Classical Heisenberg spins on the centred rectangular lattice, with J₁, J₃, J₄, J₅ and J₆

The infinite centred rectangular lattice consists of the integer points (x, y) with x + y even, with metric R² = x² + 2y². Each site has a classical unit vector S in three dimensions, and H = Σ J Sᵢ·Sⱼ, counting each pair once, with couplings labelled by symmetry class.

class | R² | example | pairs per site
1 | 3 | (0,0) to (1,1) | 2
3 | 8 | (0,0) to (0,2) | 1
4 | 11 | (0,0) to (3,1) | 2
5 | 12 | (0,0) to (2,2) | 2
6 | 16 | (0,0) to (4,0) | 1

Bound the ground-state energy per site, E₀, for (J₁, J₃, J₄, J₅, J₆) = (5, 3, −4, 2, 3), (4, 2, 1, 1, −1), (5, 5, 2, 3, 3) and (8, −9, 2, 6, 2).

Decimal bounds are rounded outwards (lower ones down, upper ones up). The field that saturates the spins is rounded up, and gaps come from the printed bounds.

The Luttinger–Tisza method relaxes |S| = 1 on every site to ⟨|S|²⟩ = 1 on average. The energy is then a quadratic form in Fourier modes, so E₀ ≥ min λ(k), where λ is Λ = ½ Σ J e^(ik·r), summed over the separations r. Here k·r = ux + vy.
Λ = 2J₁ cos u cos v + J₃ cos 2v + 2J₄ cos 3u cos v + 2J₅ cos 2u cos 2v + J₆ cos 4u

Symmetric points of the zone give:
k₁ = (0°, 0°): 2J₁ + J₃ + 2J₄ + 2J₅ + J₆
k₂ = (90°, 90°): 2J₅ + J₆ − J₃
k₃ = (0°, 180°): J₃ + 2J₅ + J₆ − 2J₁ − 2J₄

For (5, 3, −4, 2, 3), in terms of each class's mean C = ⟨Sᵢ·Sⱼ⟩, the energy per site is E = 10C₁ + 3C₃ − 8C₄ + 4C₅ + 3C₆ ≥ −28. A squared sum of the spins a, b, c, … of a cluster is never negative, and averaging it over the cluster's symmetry images constrains these means. Brackets give the classes of its pairs. Elaborate squares can do better than simple ones, but are listed only where they match the best bound from λ.
On the triangle a (0,0), b (4,0), c (1,1) [ac in class 1; bc in 4; ab in 6], ⟨|a + 2b − c|²⟩ = 6 − 2C₁ − 4C₄ + 4C₆, so L₁ = 3 − C₁ − 2C₄ + 2C₆ ≥ 0.
On the 5-site cluster a (1,−1), b (−2,0), c (0,0), d (2,0), e (1,1) [ac, ad, ce, de in 1; bc, cd in a further class 2, with R² = 4; ae in 3; ab, be in 4; bd in 6], L₂ = ⟨|a − b + c + d + e|²⟩ = 5 + 8C₁ + 2C₃ − 4C₄ − 2C₆ ≥ 0.
On a (1,−1), b (0,0), c (4,0), d (1,1) [ab, bd in 1; ad in 3; ac, cd in 4; bc in 6], L₃ = ⟨|b + 2c − a − d|²⟩ = 7 − 4C₁ + 2C₃ − 8C₄ + 4C₆ ≥ 0.
On (−2,0), (2,0), (0,2) [ac, bc in 5; ab in 6], L₄ = ⟨|a + b + c|²⟩ = 3 + 4C₅ + 2C₆ ≥ 0.
On a (−2,0), b (2,0), c (1,1), d (0,2) [bc, cd in 1; ac in 4; ad, bd in 5; ab in 6], L₅ = ⟨|a + 2b + c + d|²⟩ = 7 + 6C₁ + 2C₄ + 6C₅ + 4C₆ ≥ 0. So E + 587/40 = (4/5)L₁ + (47/40)L₂ + (13/40)L₃ + (13/40)L₄ + (9/20)L₅ ≥ 0.
In floating point, λ = 12, 4, 8 at the symmetric points. A numerical search suggests the line k = (q, 0). Along it, with t = cos q, λ = 24t⁴ − 32t³ − 16t² + 34t + 2, which is least at t = −0.5886. The least found is −14.1495, at k = (126.1°, 0°). A grid of N steps along each reciprocal period misses at most B(2π/N)²/8, where B sums bounds on Λ's second derivatives in those phases. With B = 96, the grids N = 8, 64, 8192 (refined only where needed, in interval arithmetic) have the least λ = −12.7279, −14.1375, −14.14948, and so prove E₀ ≥ −20.2, −14.26, −14.1495.
Coplanar spins at azimuth k·r on the site at r, with k = (126.1°, 0°), all at polar angle 90° (as whenever none is given), have C = (−0.589196, 1, 0.949425, −0.305695, −0.813101) and E ≤ −14.1494. So −14.1495 ≤ E₀ ≤ −14.1494. Relative to the size of the upper bound, the gaps were 98% (bonds), 3.7% (squares) and 0.00071% (Luttinger–Tisza, all from the grid and rounding). The lower bound used only ⟨|S|²⟩ = 1, so it holds for every mode. The uniform mode has eigenvalue 12, so at magnetization M, E ≥ −14.1495 + 26.1495M², and a field h ≥ 52.30, which adds −hM, saturates the spins.

For (4, 2, 1, 1, −1), E = 8C₁ + 2C₃ + 2C₄ + 2C₅ − C₆ ≥ −15.
On (0,0), (1,1), (0,2) [ab, bc in 1; ac in 3], ⟨|a + 2b + c|²⟩ = 6 + 8C₁ + 2C₃, so L₆ = 3 + 4C₁ + C₃ ≥ 0.
On the sites of L₆, L₇ = ⟨|a + b + c|²⟩ = 3 + 4C₁ + 2C₃ ≥ 0.
On (0,0), (3,1), (0,2) [ac in 3; ab, bc in 4], ⟨|a + 2b + c|²⟩ = 6 + 2C₃ + 8C₄, so L₈ = 3 + C₃ + 4C₄ ≥ 0.
On (0,0), (1,1), (2,2) [ab, bc in 1; ac in 5], L₉ = ⟨|a + b + c|²⟩ = 3 + 4C₁ + 2C₅ ≥ 0. So E + 17/2 = (1/2)L₆ + (1/2)L₇ + (1/2)L₈ + L₉ + (1 − C₆) ≥ 0.
Here λ = 13, −1, −7 at the symmetric points. A numerical search suggests the line k = (0, q). Along it, with t = cos q, λ = 8t² + 10t − 5, which is least at t = −5/8, where it is −65/8. The least found is −65/8, at k = (0°, 128.7°). With B = 38, the grids N = 8, 64, 8192 have the least λ = −8.0711, −8.1243, −8.1250, and so prove E₀ ≥ −11.1, −8.171, −8.1251.
Coplanar spins with k = (0°, 128.7°) have C = (−0.62524, −0.21814, −0.62524, −0.21814, 1) and E ≤ −8.1249. So −8.1251 ≤ E₀ ≤ −8.1249. The gaps were 85% (bonds), 4.6% (squares) and 0.0025% (Luttinger–Tisza, all from the grid and rounding).

For (5, 5, 2, 3, 3), E = 10C₁ + 5C₃ + 4C₄ + 6C₅ + 3C₆ ≥ −28.
On the sites of L₅, L₁₀ = ⟨|a + b + c + 2d|²⟩ = 7 + 6C₁ + 2C₄ + 8C₅ + 2C₆ ≥ 0.
On the sites of L₃, ⟨|a + b + c + d|²⟩ = 4 + 4C₁ + 2C₃ + 4C₄ + 2C₆, so L₁₁ = 2 + 2C₁ + C₃ + 2C₄ + C₆ ≥ 0.
On the sites of L₅, ⟨|a + b + c + d|²⟩ = 4 + 4C₁ + 2C₄ + 4C₅ + 2C₆, so L₁₂ = 2 + 2C₁ + C₄ + 2C₅ + C₆ ≥ 0. So E + 49/4 = (3/4)L₇ + (1/2)L₁₀ + L₁₁ + L₁₂ + (5/2)(1 + C₃) ≥ 0.
Here λ = 28, 4, 0 at the symmetric points. The least found is −10.8200, at k = (24.1°, 106.7°). With B = 88, the grids N = 8, 64, 8192 have the least λ = −10.6569, −10.8112, −10.81996, and so prove E₀ ≥ −17.5, −10.918, −10.8200.
Coplanar spins with k = (24.1°, 106.7°) have C = (−0.26231, −0.83485, −0.08737, −0.55645, −0.11147) and E ≤ −10.8199. So −10.8200 ≤ E₀ ≤ −10.8199. The gaps were 159% (bonds), 13% (squares) and 0.00092% (Luttinger–Tisza, all from the grid and rounding).

For (8, −9, 2, 6, 2), E = 16C₁ − 9C₃ + 4C₄ + 12C₅ + 2C₆ ≥ −43.
On a (1,−1), b (0,0), c (2,0), d (−1,1), e (3,1) [ab, ac, bd, ce in 1; bc in 2; be, cd in 4; ad, ae in 5; de in 6], ⟨|2a + b + c + d + e|²⟩ = 8 + 12C₁ + 4C₄ + 8C₅ + 2C₆ + 2C₂, so 4 + 6C₁ + 2C₄ + 4C₅ + C₆ + C₂ ≥ 0. On a (0,0), b (2,0), c (−1,1), d (3,1), e (0,2), f (1,3) [ac, bd, ce, ef in 1; ab in 2; ae in 3; ad, bc, de in 4; be, cf, df in 5; cd in 6; af, bf in a further class 7, with R² = 19], ⟨|b + c + d + 2e + 2f − a|²⟩ = 12 + 12C₁ − 4C₃ + 4C₄ + 12C₅ + 2C₆ − 2C₂, so 6 + 6C₁ − 2C₃ + 2C₄ + 6C₅ + C₆ − C₂ ≥ 0. Adding these two cancels C₂ and leaves 10 + 12C₁ − 2C₃ + 4C₄ + 10C₅ + 2C₆ ≥ 0, or L₁₃ = 5 + 6C₁ − C₃ + 2C₄ + 5C₅ + C₆ ≥ 0. So E + 20 = L₉ + 2L₁₃ + 7(1 − C₃) ≥ 0.
Here λ = 25, 23, −15 at the symmetric points. A numerical search suggests the line k = (q, 0). Along it, with t = cos q, λ = 16t⁴ + 16t³ + 8t² + 4t − 19, which is least at t = −1/2. The least found is −20, at k = (120°, 0°).
Coplanar spins with k = (120°, 0°) have C = (−1/2, 1, 1, −1/2, −1/2) and E = −20. So E₀ = −20. The gaps were 115% (bonds) and 0 (squares).